Ising model on the ruby lattice, with J₁, J₂, J₃ and J₅

The infinite ruby lattice has sites (−1,−1), (2,−1), (1,1), (3,1), (−1,2), (1,3), repeated with periods (5,0) and (0,5), with metric R² = x² + xy + y². Each site has a spin σ = ±1, and H = Σ J σᵢσⱼ, counting each pair once, with couplings labelled by symmetry class.

class | R² | example | pairs per site
1 | 3 | (2,−1) to (1,1) | 1
2 | 4 | (1,1) to (3,1) | 1
3 | 7 | (4,−1) to (1,1) | 1
5 | 12 | (−1,−1) to (1,1) | 1/2

Bound the ground-state energy per site, E₀, for (J₁, J₂, J₃, J₅) = (−8, 6, −3, 4), (2, 2, 1, −2), (−6, 1, 5, 2), (−5, 1, 1, −1) and (3, 2, −1, 1).

With spatial averages C = ⟨σᵢσⱼ⟩, the energy per site is E = J₁C₁ + J₂C₂ + J₃C₃ + (1/2)J₅C₅. An inequality that holds in every state of a small cluster can be averaged over all the cluster's symmetry images. That makes it a linear constraint on these moments in any configuration, periodic or not. Below, a, b, c, … are the values on a cluster's sites, in order, and brackets give the classes of their pairs. Each step adds a constraint that the last optimum violates, and minimizes E again. The steps were picked from a wider search, with the final certificate known.

For (−8, 6, −3, 4), E = −8C₁ + 6C₂ − 3C₃ + 2C₅. Term by term, E ≥ −19 at the moments (C₁, C₂, C₃, C₅) = (1, −1, 1, −1).
On the right triangle a (2,−1), b (1,1), c (3,1) [ab in class 1; bc in 2; ac in 3], ⟨(b+c−a)²⟩ = 3 − 2C₁ + 2C₂ − 2C₃ ≥ 1, as the sum is odd, so L₁ = 1 − C₁ + C₂ − C₃ ≥ 0. It was −2 at the last optimum; now linear programming gives E ≥ −13 at (1, −1, −1, −1).
On the equilateral triangle a (1,1), b (3,1), c (1,3) [all pairs in class 2], (a+b+c)² ≥ 1 gives L₂ = 1 + 3C₂ ≥ 0. It was −2; now E ≥ −11 at (1, −1/3, −1/3, −1).
On a (2,−1), b (1,1), c (−1,2), d (−2,1) [ab, bc, cd in 1; da in 5], one of a = b, b = c, c = d, d ≠ a must fail. Their failure rates obey 3(1 − C₁)/2 + (1 + C₅)/2 ≥ 1, or L₃ = 2 − 3C₁ + C₅ ≥ 0. It was −2; now E ≥ −23/3 at (1/3, −1/3, 1/3, −1).
The certificate is E + 23/3 = 3L₁ + L₂ + (5/3)L₃ + (1/3)(1 + C₅), in which no term is negative. From above, a search of periodic cells suggests σ = −1 only where 2x + 5y ≡ 1, 2, 3, 4 mod 10 (12-site cell). Per cell 4 of 12, 8 of 12, 4 of 12 and 6 of 6 pairs are antiparallel, which matches the optimum, so E₀ = −23/3.
Relative to the ordering energy (a uniformly random configuration’s energy minus this one’s), 23/3, the gap went 148%, 70%, 43%, 0, and dropping one constraint reopens it to 43% (L₁), 26% (L₂) or 43% (L₃). For general couplings the multipliers are −J₃ on L₁, (J₂ + J₃)/3 on L₂, (J₃ − J₁)/3 on L₃ and (2J₁ − 2J₃ + 3J₅)/6 on (1 + C₅). Varying J₃ alone, the proof holds for −6 ≤ J₃ ≤ −2. Above −2 the structure is beaten by σ = −1 only where y ≡ 1, 2, 8, 9 mod 10 (12-site cell), with moments (1, −1/3, −1/3, 1).

For (2, 2, 1, −2), E = 2C₁ + 2C₂ + C₃ − C₅. With L₁ to L₃, E ≥ −14/3 at (−1, −1/3, −1, 1).
On the sites of L₁, (a+b+c)² ≥ 1 gives L₄ = 1 + C₁ + C₂ + C₃ ≥ 0. It was −4/3; now E ≥ −10/3 at (−1, −1/3, 1/3, 1).
On a (2,−1), b (−2,1), c (−1,2), d (1,1) [bc, cd, da in 1; ab in 5], one of a = b, b ≠ c, c ≠ d, d ≠ a must fail. Their failure rates obey (1 − C₅)/2 + 3(1 + C₁)/2 ≥ 1, or L₅ = 2 + 3C₁ − C₅ ≥ 0. It was −2; now E ≥ −8/3 at (−1/3, −1/3, −1/3, 1).
The certificate is E + 8/3 = (1/3)L₂ + L₄ + (1/3)L₅ + (2/3)(1 − C₅). Take σ = −1 only where 2x − y ≡ 0, 1, 9 mod 10 (12-site cell). Per cell 8 of 12, 8 of 12, 8 of 12 and 0 of 6 pairs are antiparallel, which matches the optimum, so E₀ = −8/3.
Relative to the ordering energy, 8/3, the gap went 75%, 25%, 0, and dropping one constraint reopens it to 25% (L₂), 25% (L₄) or 25% (L₅). The simpler choice of σ = +1 only where x + y ≡ 2, 3 mod 5 (6-site cell) has moments (−1/3, −1/3, 1, 1), so the certificate's nonzero term is L₄ = 4/3, and it lies 4/3 above the lower bound.

For (−6, 1, 5, 2), E = −6C₁ + C₂ + 5C₃ + C₅. With L₁ to L₅, E ≥ −31/3 at (1, −1/3, −1, 1).
On the sites of L₁, (a−b+c)² ≥ 1 gives L₆ = 1 − C₁ − C₂ + C₃ ≥ 0. It was −2/3; now E ≥ −25/3 at (1/3, −1/3, −1, −1).
The certificate is E + 25/3 = (4/3)L₂ + L₃ + 3L₆ + 2(1 + C₃). Take σ = −1 only where y ≡ 1, 2 mod 5 (6-site cell). Per cell 2 of 6, 4 of 6, 6 of 6 and 3 of 3 pairs are antiparallel, which matches the optimum, so E₀ = −25/3.
Relative to the ordering energy, 25/3, the gap went 24%, 0, and dropping one constraint reopens it to 32% (L₂), 8.0% (L₃) or 24% (L₆). As C₁ = 1/3 − (1/3)L₂ − L₆ + (1 + C₃), any configuration within ε of E₀ has 1/3 − (1/3)ε ≤ C₁ ≤ 1/3 + (1/2)ε.

For (−5, 1, 1, −1), E = −5C₁ + C₂ + C₃ − (1/2)C₅. With L₁ to L₆, E ≥ −37/6 at (1, −1/3, −1/3, 1).
The certificate is E + 37/6 = (2/3)L₂ + L₆ + 4(1 − C₁) + (1/2)(1 − C₅). Take σ = −1 only where y ≡ 1, 2, 8, 9 mod 10 (12-site cell). Per cell 0 of 12, 8 of 12, 8 of 12 and 0 of 6 pairs are antiparallel, which matches the optimum, so E₀ = −37/6.
Relative to the ordering energy, 37/6, dropping one constraint reopens the gap to 22% (L₂) or 11% (L₆). For general couplings the multipliers are (J₂ + J₃)/3 on L₂, J₃ on L₆, −J₁ − J₃ on (1 − C₁) and −J₅/2 on (1 − C₅). Varying J₂ alone, the proof holds for J₂ ≥ −1. Below −1 the structure is beaten by σ = +1 everywhere, with moments (1, 1, 1, 1).

For (3, 2, −1, 1), E = 3C₁ + 2C₂ − C₃ + (1/2)C₅. With L₁ to L₆, E ≥ −31/6 at (−1, −1/3, 1, −1).
On the sites of L₁, (a+b−c)² ≥ 1 gives L₇ = 1 + C₁ − C₂ − C₃ ≥ 0. It was −2/3; now E ≥ −9/2 at (−1, −1/3, 1/3, −1).
The certificate is E + 9/2 = L₂ + L₇ + 2(1 + C₁) + (1/2)(1 + C₅). Take σ = −1 only where y ≡ 1, 4, 7, 8 mod 10 (12-site cell). Per cell 12 of 12, 8 of 12, 4 of 12 and 6 of 6 pairs are antiparallel, which matches the optimum, so E₀ = −9/2.
Relative to the ordering energy, 9/2, the gap went 15%, 0, and dropping one constraint reopens it to 44% (L₂) or 15% (L₇). As C₃ = 1/3 − (1/3)L₂ − L₇ + (1 + C₁), any configuration within ε of E₀ has 1/3 − ε ≤ C₃ ≤ 1/3 + (1/2)ε.

The searches whose results were kept took 0.4 s.